Casimir bounds for Cu₆Fe as a six-armed star

Site 1 is Fe³⁺ (s = 5/2); sites 2…7 are Cu²⁺ (s = 1/2). H = Σ J Sᵢ·Sⱼ over 6 bonds (model values, cm⁻¹):
J = 40 on 1–2, 1–3, 1–4, 1–5, 1–6, 1–7
Bound E₀, the lowest of its 384 energies, by splitting H into solvable pieces.

Bounds are rounded outwards (lower ones down, upper ones up). Gaps come from the printed bounds.

If H is a sum of pieces, E₀ is at least the sum of their lowest eigenvalues. S(A) sums the spins on the sites A, so S(A)² = Σ s(s+1) + 2Σ Sᵢ·Sⱼ. Two such spins of sizes a and b, coupled to c (written a ⊗ b → c), have S(A)·S(B) = [c(c+1) − a(a+1) − b(b+1)]/2.

Minimizing each bond, E₀ ≥ −6×40×(1/2)×(5/2 + 1) = −420. That would need S₁·S(2…7) = −6×1.75 = −10.5, below its minimum −10.

A star is a site with some of its neighbours. A linear program shares the couplings among stars:
  40 S₁·S(2…7) ≥ −40×(5/2)×(3 + 1) = −400
So E₀ ≥ −400.

Any state's mean energy bounds E₀ from above. A collinear state with 2…7 down satisfies every bond and gives −6×50 = −300. In a coupled state Sᵢ acts as gᵢS(A) (projection theorem), with g = 1 at first. Joining A to B adds the energy K times the product S(A)·S(B), where K = Σ J gᵢgⱼ over the bonds between them:
  Align S(2…7) to 3: g = 1/6.
  S₁ with S(2…7), 5/2 ⊗ 3 → 1/2: product (0.75 − 8.75 − 12)/2 = −10, K = 6×40×(1/6) = 40, energy −400.
So E₀ ≤ −400, with S = 1/2.

method | certified E₀ | relative gap to −400.00
6 bonds | ≥ −420.00 | 5.0%
+ 57 stars | ≥ −400.00 | 0
SDP, ⟨O†O⟩ ≥ 0 for O linear in the spins (2 moments, <0.1 s) | ≥ −614.82 | 54%
SDP, O quadratic (5 moments, <0.1 s) | ≥ −400.001 | <0.001%
collinear | ≤ −300.00 | 25%
coupled | ≤ −400.00 | 0

The bounds meet: E₀ = −400 cm⁻¹ exactly, and the coupled state minimizes every piece of the last split at once.